Entropy of a five-colour plaquette model on the square lattice

Each site of the infinite square lattice has one of the colours a, b, c, d, e. Counting the distinct colours in it, each 2×2 block has Boltzmann weight 1 with one colour, two colours or four colours; and is otherwise forbidden. Bound κ = lim Z^(1/N), where Z sums these weights on a rectangle of N sites with free boundaries. The entropy per site is ln κ.

Bounds are rounded outwards (lower ones down, upper ones up). Gaps and percentages come from the printed numbers.

Let λₙ and μₙ be the growth factors of Z per row on an open strip and on a cylinder, with rows of n sites. Building Z column by column instead uses a matrix S that is symmetric, because the weights are mirror symmetric. Rayleigh's principle for S, with half of a strip as trial vector, gives κ^(n−m) ≥ λₙ/λₘ for odd m < n, and tr Sⁿ gives κⁿ ≤ μₙ for even n (Calkin–Wilf).

Each growth factor is the top eigenvalue of a transfer matrix T. Rows equivalent under spatial symmetry or any permutation of the states form one class. Entry (i, j) sums the weights of all rows of class j that can follow one of class i. Rows that are forbidden, or that nothing can follow, are left out.

Strip of 1, on a alone: λ₁ = 5.
Strip of 2, on aa, ab: T = [5 8; 2 8], so λ₂ = (13 + √73)/2 ≈ 10.772. Closing it changes nothing, so μ₂ = λ₂.
Strip of 3, on aaa, aab, aba, abc: T = [5 16 8 12; 2 13 2 9; 2 4 8 6; 1 6 2 11] has the characteristic factor x³ − 32x² + 201x − 180, so λ₃ ≈ 23.908.
Cylinder of 3, on aaa, aab, abc: T = [5 24 0; 2 12 0; 0 0 7] has the characteristic factor x² − 17x + 12, so μ₃ = (17 + √241)/2 ≈ 16.262.
Strip of 4, on aaaa, aaab, aaba, aabb, aabc, abab, abac, abba, abbc, abca, abcd: T = [5 16 16 8 24 8 24 8 12 0 0; 2 13 7 5 12 2 12 2 9 6 12; 2 7 10 2 9 2 9 2 3 0 6; 2 10 4 8 18 2 6 2 6 3 12; 1 4 3 3 16 0 5 2 7 5 6; 2 4 4 2 0 8 12 2 0 6 0; 1 4 3 1 5 2 13 0 3 2 6; 2 4 4 2 12 2 0 8 6 0 12; 1 6 2 2 14 0 6 2 11 4 4; 0 4 0 1 10 2 4 0 4 7 8; 0 4 2 2 6 0 6 2 2 4 12] maps (17, 11, 7, 10, 7, 5, 5, 7, 7, 5, 5) to (921, 597, 384, 549, 367, 270, 263, 378, 376, 257, 258), so 257/5 ≤ λ₄ ≤ 549/10. Numerically, λ₄ ≈ 53.306.
Cylinder of 4, on aaaa, aaab, aabb, aabc, abab, abac, abcd: T = [5 32 16 0 8 24 0; 2 17 4 0 2 9 6; 2 8 10 0 2 0 12; 0 0 0 21 0 0 0; 2 8 4 0 8 12 0; 1 6 0 0 2 11 2; 0 4 4 0 0 2 8] has the characteristic factor x⁶ − 59x⁵ + 1063x⁴ − 7059x³ + 10350x² + 48096x − 102816, so μ₄ ≈ 32.854.

Each eigenvalue lies between a Rayleigh quotient and the largest ratio (Tv)ᵢ/vᵢ of a positive vector (Collatz–Wielandt), and what follows uses those enclosures unrounded, or the exact values. The table takes the best m, and gives the least gap so far in ln κ over the entropy, Δ ≈ 0.81 per site. The time at n = 5 includes finding μ₅.
n | m | κ ≥ | κ ≤ | gap/Δ | time
2 | 1 | 2.1544 | 3.2821 | 52% | <0.01 s
3 | 1 | 2.1866 | – | 50% | <0.01 s
4 | 3 | 2.2296 | 2.3942 | 8.8% | 0.01 s
5 | 3 | 2.2308 | – | 8.7% | 0.05 s
6 | 5 | 2.2326 | 2.2692 | 2.0% | 0.3 s
7 | 5 | 2.2327 | – | 2.0% | 0.3 s
8 | 7 | 2.2330 | 2.2438 | 0.60% | 14 s

Altogether 0.8033 ≤ ln κ ≤ 0.8082. Averaging each interaction independently, like Pauling, gives κ ≈ 5 × 53/125 = 2.1200, whose logarithm lies 6.4% of Δ below the lower bound.